Sturmian bounds for H₇⁶⁺ as a piece of the diamond lattice

Nuclei 1–7, each of charge 1, are fixed at (0,2,2), (1,1,1), (2,0,2), (2,2,0), (2,4,2), (3,3,1) and (4,2,2), in units of 2/√3. An electron in ℝ³, at distances r₁, …, r₇ from them, has H = −½Δ − 1/r₁ − … − 1/r₇ in atomic units. We enclose its ground energy E.

Bounds are rounded outwards (lower ones down, upper ones up), and the ratios Mv/v up for E's lower bound and down for its upper one. Gaps and percentages of −E come from the printed bounds.

The point group C₂v makes the sites within {1,3,5,7} and {2,6} equivalent. The table gives the distances Rᵢⱼ, the potential of the other charges Zⱼ, and ⟨H⟩ (rounded up) in each nucleus's own 1s orbital. Distances, overlaps and matrices are shown rounded, but used unrounded.
site | to 1 | to 2 | to 3 | to 4 | to 5 | to 6 | to 7 | Σ Zⱼ/Rᵢⱼ | 1s energy
1 | 0 | 2 | 3.27 | 3.27 | 3.27 | 3.83 | 4.62 | 1.90 | −2.36
2 | 2 | 0 | 2 | 2 | 3.83 | 3.27 | 3.83 | 2.33 | −2.74
4 | 3.27 | 2 | 3.27 | 0 | 3.27 | 2 | 3.27 | 2.22 | −2.66
Site 2 gives E ≤ −2.74, and merging all 7 units of charge gives E ≥ −24.5.

In the inner product of −½Δ + k²/2, k/rᵢ = Σₙ Pᵢₙ/n, where Pᵢₙ projects on the n² Sturmians of shell n about site i (hydrogen orbitals, all with exponent k). So H ≥ −k²/2 exactly when K = Σ ZᵢPᵢₙ/n is at most k (Birman–Schwinger). Past shell N, replacing 1/n by 1/(N+1) raises K and gives a lower bound on E, while replacing it by 0 gives an upper bound. As Σₙ Pᵢₙ = 1, either leaves a finite matrix.

For N = 1, K ≤ 3.5 + ½Σ ZᵢPᵢ₁, and that sum's nonzero eigenvalues are those of Mᵢⱼ = S(Rᵢⱼ)Zⱼ, with the overlap S(R) = (1+kR)e^(−kR). For a positive v, the top one lies between the least and greatest (Mv)ᵢ/vᵢ (Collatz–Wielandt). At k = 4.1, S(2) = 0.0025 and the rest are under 0.0005. With v = 1 the greatest ratio is 1.008. So K ≤ 3.5 + 1.008/2 ≤ 4.1, and E ≥ −8.405.
For the upper bound, K ≥ Σ ZᵢPᵢ₁. At k = 1.5, S(2) = 0.199, S(3.27) = 0.044, S(3.83) = 0.022 and S(4.62) = 0.0078. Here are M, with its columns summed over equivalent sites, and a v:
M | 1,3,5,7 | 2,6 | 4 | v | Mv/v
1 | 1.096 | 0.221 | 0.044 | 3 | 1.536
2 | 0.441 | 1.044 | 0.199 | 5 | 1.507
4 | 0.176 | 0.398 | 1 | 5 | 1.503
So K reaches 1.503 ≥ 1.5, and E ≤ −1.125.

More shells, with k tuned, give these bounds in interval arithmetic. Only functions invariant under C₂v are needed, as the ground state is positive.
N | functions | tail 7/(N+1) | lower | upper | gap/(−E) | time
1 | 3 | 7/2 | −8.02 | −1.13 | 227% | 30 ms
2 | 12 | 7/3 | −4.59 | −1.69 | 95% | 20 ms
3 | 31 | 7/4 | −3.48 | −2.25 | 40% | 20 ms
4 | 63 | 7/5 | −3.17 | −2.67 | 16% | 40 ms
6 | 181 | 1 | −3.067 | −2.995 | 2.4% | 80 ms
8 | 394 | 7/9 | −3.053 | −3.027 | 0.86% | 0.2 s
12 | 1217 | 7/13 | −3.0463 | −3.0389 | 0.24% | 2.3 s
14 | 1883 | 7/15 | −3.0453 | −3.0406 | 0.15% | 7.5 s
From N = 8 to 14 the gap falls like N^−3.1. The upper bound passes site 2's −2.74 by N = 6. An uncertified Ritz calculation in 337 Gaussians gives −3.0436.

A cut only misprices the weight beyond it. Here, uncertified, are the N = 14 trial state's weights ⟨Pᵢₙ⟩ in percent, the Gaussians' ⟨1/rᵢ⟩ = −∂E/∂Zᵢ, and the same derivative of the N = 2 lower bound.
site | n=1 | 2 | 3 | 4 | 5 | 6 | n>6 | ⟨1/rᵢ⟩ | at N=2
1 | 2.5 | 7.9 | 19.5 | 28.6 | 22.9 | 11.0 | 7.6 | 0.398 | 1.08
2 | 17.9 | 23.2 | 22.9 | 18.3 | 10.5 | 4.1 | 3.1 | 0.654 | 1.46
4 | 18.1 | 27.8 | 29.2 | 17.7 | 4.9 | 0.7 | 1.6 | 0.691 | 1.44
So ⟨−½Δ⟩ ≈ −3.044 + 4×0.398 + 2×0.654 + 0.691 ≈ 0.55. Cutting only some sites from 8 shells to 2 drops the lower bound from −3.053 to −3.917 for {1,3,5,7} (28% of −E), −3.210 for {2,6} (5.2%) and −3.104 for {4} (1.7%).

Changing the charge of {4}, at N = 8:
charge | E
0.25 | [−2.631, −2.607]
0.5 | [−2.757, −2.733]
0.75 | [−2.894, −2.871]
1 | [−3.053, −3.027]
1.25 | [−3.253, −3.216]
1.5 | [−3.528, −3.454]
E is concave in it, with slope −⟨1/r₄⟩. So the chords from 1 to 0.5 and 1.25 prove 0.54 ≤ ⟨1/r₄⟩ ≤ 0.904.